Deep tunnelling of CD₃ in methacryloyl bromide

The CD₃ group of methacryloyl bromide (SMILES C=C(C)C(=O)Br), with the dihedral O–C–C–C(also bonded to H and H) near 180°, turns about its C–C bond. In cm⁻¹, on 2π-periodic functions,

H = −2.78 d²/dφ² + V, V = 675(1 − cos 3φ)/2 − (1 − cos 6φ)/2.

V was fitted to MP2/def2-TZVP energies along a relaxed scan, and F = 2.78 comes from the reduced moment of inertia; the rounded numbers define H.

The ground state, of energy E₀, has period 2π/3. The lowest level whose state gains a phase exp(2πi/3) over that angle lies higher by δ. Bound δ without subtracting two energies. All claims are about this model, not about experiment.

Bounds on E₀, δ and the integrals M and R are rounded outwards (lower ones down, upper ones up), but the tabulated q± and ψ± to the nearest. Ratios, percentages and bounds on δ come from the printed numbers.

Put θ = 3φ, let ψ be the ground state, and write M = ∫ψ² dθ and R = ∫ψ⁻² dθ over one period. Write the other state as fψ, with f(θ + 2π) = exp(2πi/3)f(θ). Then δ = min 25.02∫ψ²|f′|²/∫ψ²|f|². Over any period f changes by √3|f|, so by Cauchy–Schwarz 3|f|² ≤ R∫ψ²|f′|², and δ ≥ 75.06/(MR). Since 4·1 < 675, V rises all the way from θ = 0 to π, and ψ falls. Now try f = 1 + (exp(2πi/3) − 1)t, with t(θ) = R⁻¹∫₀^θ ψ⁻². It has |f|² = 1 − 3t(1 − t), and ψ²t ≤ θ/R up to π, so ∫ψ²|f|² ≥ M − 3π²/R and δ ≤ 75.06/(MR − 3π²).

A rough E₀ is enough. With c = cos θ, exp(2.46c) has local energy 185.089 − 275.9508c + 152.411c² ≥ 60.1, which is Barta's lower bound. The state cos^10(θ/2) has ⟨c⟩ = 10/11 and energy 25.02·10²/76 + 675/22 − 21/(11·12) ≈ 32.92 + 30.68 − 0.16. So 60.1 ≤ E₀ ≤ 63.5.

Start at the barrier top with ψ = 1, ψ′ = 0, and follow ψ″ = qψ, q = (V − E₀)/25.02, into the well. By Sturm's comparison a larger q makes ψ larger. On 8 steps of 22.5°, use q₊ = (max V − 60.1)/25.02 or q₋ = (min V − 63.5)/25.02, with values of ψ± at each step's end:

θ | V | q₋ | q₊ | ψ₋ | ψ₊
180° to 157.5° | 675.0 to 649.2 | 23.41 | 24.58 | 3.42 | 3.57
157.5° to 135° | 649.2 to 575.6 | 20.47 | 23.54 | 20.4 | 23.8
135° to 112.5° | 575.6 to 465.8 | 16.08 | 20.61 | 105 | 146
112.5° to 90° | 465.8 to 336.5 | 10.91 | 16.22 | 422 | 755
90° to 67.5° | 336.5 to 207.5 | 5.755 | 11.05 | 1270 | 3070
67.5° to 45° | 207.5 to 98.4 | 1.393 | 5.891 | 2700 | 9270
45° to 22.5° | 98.4 to 25.5 | −1.517 | 1.529 | 4000 | 20000
22.5° to 0° | 25.5 to 0.0 | −2.538 | −1.381 | held | 30100

The first entries are cosh(4.838π/8) and cosh(4.957π/8). ψ₋ is held constant from the step on which it would turn down, since the true ψ keeps rising. Integrating exactly, M ≤ 2∫ψ₊² ≤ 7.20×10⁸ and R ≤ 2∫ψ₋⁻² ≤ 0.415, which already proves δ ≥ 2.51×10⁻⁷ cm⁻¹. The table refines the steps, and its starred rows use 63.206 ≤ E₀ ≤ 63.209, from 11 plane waves and a Schur complement.

steps | M | R | δ | upper/lower | time
8 | [2.55×10⁷, 7.20×10⁸] | [0.403, 0.415] | [2.51×10⁻⁷, 7.31×10⁻⁶] | 29 | 1 ms
20 | [7.31×10⁷, 2.95×10⁸] | [0.4040, 0.4074] | [6.24×10⁻⁷, 2.55×10⁻⁶] | 4.1 | 2 ms
100 | [1.23×10⁸, 1.80×10⁸] | [0.4044, 0.4060] | [1.02×10⁻⁶, 1.51×10⁻⁶] | 1.48 | 8 ms
500 | [1.36×10⁸, 1.62×10⁸] | [0.4045, 0.4058] | [1.14×10⁻⁶, 1.37×10⁻⁶] | 1.20 | 40 ms
2500 | [1.39×10⁸, 1.59×10⁸] | [0.4045, 0.4058] | [1.16×10⁻⁶, 1.34×10⁻⁶] | 1.16 | 200 ms
2500* | [1.411×10⁸, 1.426×10⁸] | [0.405619, 0.405636] | [1.297×10⁻⁶, 1.312×10⁻⁶] | 1.012 | 200 ms
20000* | [1.4174×10⁸, 1.4195×10⁸] | [0.4056259, 0.4056289] | [1.3035×10⁻⁶, 1.3056×10⁻⁶] | 1.0016 | 1.5 s

At 2500 steps the rough E₀ accounts for 92% of ln(upper/lower). In the end E₀ is known to 0.003 cm⁻¹ and δ to 2.1×10⁻⁹, or 0.16% of itself; subtraction would need both levels to 11 digits (uncertified, it gives 1.3046×10⁻⁶). Half a tunnelling period of the CD₃ group in methacryloyl bromide is about 1.3×10⁻⁵ s. Mathieu's deep-well formula 150.12·√(2/π)·s^(3/4)·exp(−4√s), with s = 675/25.02 ≈ 26.9784 and the term −1(1 − cos 6φ)/2 ignored, gives 1.34×10⁻⁶, or 1.03 times the lower bound.

Gaps and ratios use the printed bounds unless stated. Intermediate decimals and uncertified values are each rounded from full precision. The final bounds are the row with 20000 steps, and the worked staircase is the first row.